A trapped particle with a non-parabolic dispersion

(a) A particle in four dimensions has the energy K + 4r², with ħ = 1 and K = √(1 + p²) − 40/√(1 + p²), where p is the size of its momentum. Enclose its lowest level with angular momentum ℓ = 1, written 4E₀.
(b) As in (a), with K = 4√(1 + p²) − 40/√(1 + p²).
(c) As in (a), with K = 8√(1 + p²) − 40/√(1 + p²).

Bounds are rounded outwards (lower ones down, upper ones up). Gaps and percentages come from the rounded numbers as printed.

(a) In momentum space the trap acts as the kinetic energy and K as the potential. Renaming p as r and dividing by 4 gives H = −∇² + V. Here V = (1/4)√(1 + r²) − 10/√(1 + r²). Writing ψ = rYf(r), with Y a spherical harmonic, makes f a radial function in 6 dimensions, with ∇²f = f″ + 5f′/r and weight r⁵. Put y = 1/√(1 + r²) ∈ (0, 1], so that y′ = −ry³, r² = 1/y² − 1 and V = 1/(4y) − 10y.

For real W(r), integrating ‖f′ + Wf‖² by parts gives H = A†A + U, with A = d/dr + W and U = V + div W − W², where div W = W′ + 5W/r. As A†A ≥ 0, E₀ ≥ inf U, and a number lies under U if the difference can be written with no negative term.

With W = ary, U = 1/(4y) − a² + (5a − 10)y + a²y² + ay³, and inf U is largest near a = 1.56. For W = 3ry/2,
  div W = 15y/2 + 3y³/2 and W² = 9/4 − 9y²/4
  U = 1/(4y) − 9/4 − 5y/2 + 9y²/4 + 3y³/2
  y(U + 113/50) = 1/4 + y/100 − 5y²/2 + 9y³/4 + 3y⁴/2 = y(y − 1/2)²(15/4 + 3y/2) + (7/8)(y − 53/100)² + 337/80000 ≥ 0
so E₀ ≥ −113/50 = −2.26.

Upper bound. The mean energy of any trial state is at least E₀. Take f = φ = y⁴, so that f′/φ = −4ry². Averaging over the normalized φ², ⟨yⁿ⁺²⟩/⟨yⁿ⟩ = (n + 2)/(n + 8) and ⟨y⟩ = 16/35 (a ratio of beta functions), so ⟨1/y⟩ = 16/5, ⟨y⟩ = 16/35, ⟨y²⟩ = 1/4 and ⟨y⁴⟩ = 1/10. Then
  kinetic = ⟨16y² − 16y⁴⟩ = 4 − 8/5 = 12/5
  potential = ⟨1/(4y) − 10y⟩ = 4/5 − 32/7 = −132/35
and E₀ ≤ 12/5 − 132/35 = −48/35 < −1.37.

So −2.26 ≤ E₀ ≤ −1.37, a gap of 12% of the height above the bottom of the well (7.64). Numerically (uncertified) E₀ ≈ −2.111. On the same scale the lower bound misses it by 2.0%, and the upper by 9.7%.

(b) Here V = √(1 + r²) − 10/√(1 + r²). Put y = 1/√(1 + r²) ∈ (0, 1], so that y′ = −ry³, r² = 1/y² − 1 and V = 1/y − 10y.

With W = ary, U = 1/y − a² + (5a − 10)y + a²y² + ay³, and inf U is largest near a = 1.81. For W = 7ry/4,
  div W = 35y/4 + 7y³/4 and W² = 49/16 − 49y²/16
  U = 1/y − 49/16 − 5y/4 + 49y²/16 + 7y³/4
  y(U + 18/25) = 1 − 937y/400 − 5y²/4 + 49y³/16 + 7y⁴/4 = (7/4)(y² + 7y/8 − 3/4)² + (9/256)(y − 2/3)² + y/800 ≥ 0
so E₀ ≥ −18/25 = −0.72.

With W = r(ay + by²), U = 1/y − a² + (−2ab + 5a − 10)y + (a² − b² + 4b)y² + (2ab + a)y³ + (b² + 2b)y⁴, and inf U is largest near a = 2.23 and b = −0.824. For W = r(35y/16 − 3y²/4),
  div W = 175y/16 − 3y² + 35y³/16 − 3y⁴/2 and W² = 1225/256 − 105y/32 − 1081y²/256 + 105y³/32 − 9y⁴/16
  U = 1/y − 1225/256 + 135y/32 + 313y²/256 − 35y³/32 − 15y⁴/16
  y(U + 23/40) = 1 − 5389y/1280 + 135y²/32 + 313y³/256 − 35y⁴/32 − 15y⁵/16 = (y − 1/2)²[(1 − y)(907/256 + 95y/32 + 15y²/16) + 7/64] + (1/2)(y − 5/12)² + 1/9216 + 37y/15360 ≥ 0
so E₀ ≥ −23/40 > −0.58.

Upper bound. Take f = φ = y⁵, so that f′/φ = −5ry². Averaging over the normalized φ², ⟨yⁿ⁺²⟩/⟨yⁿ⟩ = (n + 4)/(n + 10) and ⟨y⟩ = 64/105 (a ratio of beta functions), so ⟨1/y⟩ = 64/35, ⟨y⟩ = 64/105, ⟨y²⟩ = 2/5 and ⟨y⁴⟩ = 1/5. Then
  kinetic = ⟨25y² − 25y⁴⟩ = 10 − 5 = 5
  potential = ⟨1/y − 10y⟩ = 64/35 − 128/21 = −64/15
and E₀ ≤ 5 − 64/15 = 11/15 < 0.74.

So −0.58 ≤ E₀ ≤ 0.74, a gap of 15% of the height above the bottom of the well (8.53). Numerically (uncertified) E₀ ≈ −0.469. On the same scale the lower bounds −0.72 and −0.58 miss it by 2.9% and 1.3%, and the upper by 14%.

(c) Here V = 2√(1 + r²) − 10/√(1 + r²). Put y = 1/√(1 + r²) ∈ (0, 1], so that y′ = −ry³, r² = 1/y² − 1 and V = 2/y − 10y.

With W = ary, U = 2/y − a² + (5a − 10)y + a²y² + ay³, and inf U is largest near a = 2.06. For W = 2ry,
  div W = 10y + 2y³ and W² = 4 − 4y²
  U = 2/y − 4 + 4y² + 2y³
  y(U − 7/6) = 2 − 31y/6 + 4y³ + 2y⁴ = 2(y² + y − 7/8)² + (3/2)(y − 5/9)² + 5/864 ≥ 0
so E₀ ≥ 7/6 > 1.16.

With W = r(ay + by²), U = 2/y − a² + (−2ab + 5a − 10)y + (a² − b² + 4b)y² + (2ab + a)y³ + (b² + 2b)y⁴, and inf U is largest near a = 2.66 and b = −1.09. For W = r(8y/3 − 13y²/12),
  div W = 40y/3 − 13y²/3 + 8y³/3 − 13y⁴/6 and W² = 64/9 − 52y/9 − 95y²/16 + 52y³/9 − 169y⁴/144
  U = 2/y − 64/9 + 82y/9 + 77y²/48 − 28y³/9 − 143y⁴/144
  y(U − 69/50) = 2 − 3821y/450 + 82y²/9 + 77y³/48 − 28y⁴/9 − 143y⁵/144 = (y − 1/2)²[(1 − y)(1411/192 + 367y/72 + 143y²/144) + 79/192] + (1/8)(y − 2/3)² + (5/1152 − 7y/6400) ≥ 0
so E₀ ≥ 69/50 = 1.38.

Upper bound. Take f = φ = y⁵, so that f′/φ = −5ry². Averaging over the normalized φ², ⟨yⁿ⁺²⟩/⟨yⁿ⟩ = (n + 4)/(n + 10) and ⟨y⟩ = 64/105 (a ratio of beta functions), so ⟨1/y⟩ = 64/35, ⟨y⟩ = 64/105, ⟨y²⟩ = 2/5 and ⟨y⁴⟩ = 1/5. Then
  kinetic = ⟨25y² − 25y⁴⟩ = 10 − 5 = 5
  potential = ⟨2/y − 10y⟩ = 128/35 − 128/21 = −256/105
and E₀ ≤ 5 − 256/105 = 269/105 < 2.57.

So 1.38 ≤ E₀ ≤ 2.57, a gap of 12% of the height above the bottom of the well (9.53). Numerically (uncertified) E₀ ≈ 1.525. On the same scale the lower bounds 1.16 and 1.38 miss it by 3.8% and 1.5%, and the upper by 11%.